²³Na in the d5/2–s1/2 shell model with a contact force

²³Na is modelled as three protons and four neutrons outside an inert ¹⁶O core, in the finite basis of the orbits 0d5/2 and 1s1/2 at ε = 0 and 0.9 MeV. They interact only through the contact force −C b³ δ(r₁ − r₂), for oscillator orbitals of length b, with C = 80 MeV for pairs of isospin 0 and 50 MeV for isospin 1. Bound the ground-state energy E, the lowest of 471 levels.

Bounds are rounded outwards (lower ones down, upper ones up). Gaps come from the printed numbers, and each set of other percentages is rounded to sum to 100%, counting any unlisted rest.

Diagonal elements of the interaction V, in MeV:
d5/2–d5/2, J = 0…5: −2.50, −2.17, −0.57, −1.22, −0.24, −1.90
d5/2–s1/2, J = 2, 3: −0.63, −1.59 (T = 0) and −0.60, 0 (T = 1)
s1/2–s1/2, J = 0, 1: −2.03, −3.25
Between J = 0 pairs in d5/2, s1/2, V ≈ [−2.50, −0.86; −0.86, −2.03].

Average over all determinants of protons (d5/2)³, neutrons (d5/2)⁴. Pair counts times means of the unrounded V, isospin 0 then 1, are 7·(−1.7143) + 14·(−0.5000) for d5/2–d5/2. With Σε = 0, this centroid gives E ≤ −19.00.

H is the sum over 21 pairs of V + (ε₁ + ε₂)/6, whose lowest eigenvalues, with their (J, T), are at least −3.581 (1, 0), −3.058 (0, 1), −2.268 (3, 0) and −1.905 (5, 0). So E ≥ 21·(−3.581) ≥ −75.21. By Sasaki's bound one pair state holds at most (7 − 1)/2 = 3 pairs, so filling the multiplets gives E ≥ 9·(−3.581) + 9·(−3.058) + 3·(−2.268) ≥ −66.56.

Minimizing ⟨H⟩ over two-body density matrices that obey necessary conditions gives a lower bound. Coupled to good angular momentum, the matrix has 16 entries, with ⟨T²⟩ ≥ 3/4. D, Q and G require ⟨O†O⟩ ≥ 0 for O = aa, a†a† and a†a, and T1 and T2 require ⟨O†O + OO†⟩ ≥ 0 for a†a†a† and a†a†a, in blocks labelled by the rank and isospin of O. Where a row's optimum clearly violates a block not yet imposed, one is named.
conditions | blocks, largest size | E ≥ | gap | violated eigenvalue | time
D | 8, 2 | −68.13 | 676% | G(2, 0): −1.9 | 10 ms
DQ | 16, 2 | −67.10 | 660% | G(1, 0): −2.0 | 20 ms
DG | 20, 3 | −31.12 | 91% | T2(3/2, 1/2): −0.24 | 30 ms
DQG | 28, 3 | −31.12 | 91% | T2(3/2, 1/2): −0.24 | 30 ms
+T1 | 40, 6 | −29.46 | 65% | T2(5/2, 1/2): −0.10 | 50 ms
+T2 | 55, 18 | −27.57 | 35% | – | 0.1 s
From above, Hartree–Fock (90 ms) gives −23.29 and diagonalization (471 states, 20 ms) gives −25.33. So −27.57 ≤ E ≤ −25.33 MeV, with the lower bound from the +T2 row, whose own certificate isn't printed. Gaps to that upper bound are shares of 6.33 MeV, the trial state's gain below the centroid.

In the trial state, the DQG certificate's squares make up its gap of 5.79 MeV (G 66%, D 34%). Of its 12 G blocks, these matter most. Listed, from unrounded values, are the lowest eigenvalue at the DQ optimum, the MeV lost if the block is dropped, its squares' value in the trial state, and the main transitions in its leading square.
block | eigenvalue | loss | value | transitions
(1, 0) | −1.98 | 2.3 | 0.66 | 100% d5/2→d5/2
(3, 0) | −1.63 | 2.1 | 0.69 | 88% d5/2→d5/2, 9% d5/2→s1/2
(1, 1) | −0.52 | 1.9 | 1.11 | 67% s1/2→s1/2, 33% d5/2→d5/2
(2, 0) | −1.77 | 1.2 | 0.53 | 60% d5/2→s1/2, 40% s1/2→d5/2
(3, 1) | −0.56 | 0.39 | 0.69 | 46% d5/2→d5/2, 33% d5/2→s1/2, 21% s1/2→d5/2
(0, 1) | −0.98 | 0.19 | 0.16 | 91% d5/2→d5/2, 9% s1/2→s1/2

The orbits' occupations (uncertified), and the number of pairs in the fullest J = 0 isotriplet, with I the total spin:
optimum | d5/2 | s1/2 | pairs | ⟨I²⟩
DQ | 4.93 | 2.07 | 13.50 | −208.3
DQG | 4.86 | 2.14 | 2.69 | 0.0
+T1 | 5.05 | 1.95 | 2.94 | 0.0
+T2 | 3.95 | 3.05 | 2.71 | 0.4
Hartree–Fock | 3.19 | 3.81 | 2.73 | 14.9
diagonalization | 4.33 | 2.67 | 2.23 | 8.8
The +T2 optimum is still no state, as an odd number of nucleons has ⟨I²⟩ ≥ 3/4.

Neighbouring nuclei, with the same H, have these two lower bounds and upper bound:
nucleus | DQG | +T2, proton number fixed exactly | E ≤
²¹Na | −19.27 | −17.13 | −15.45
²²Na | −25.76 | −22.93 | −20.22
²³Na | −31.12 | −27.29 | −25.33
²⁴Na | −36.33 | −31.49 | −28.43
²⁵Na | −39.50 | −35.37 | −33.51
For ²³Na itself, fixing the proton number sharpens the result to E ≥ −27.29 MeV. Removing a neutron from ²³Na changes E by 2.40 to 7.07 MeV. E(²²Na) + E(²⁴Na) − 2E(²³Na) is between −3.76 and 5.93, which leaves its sign open.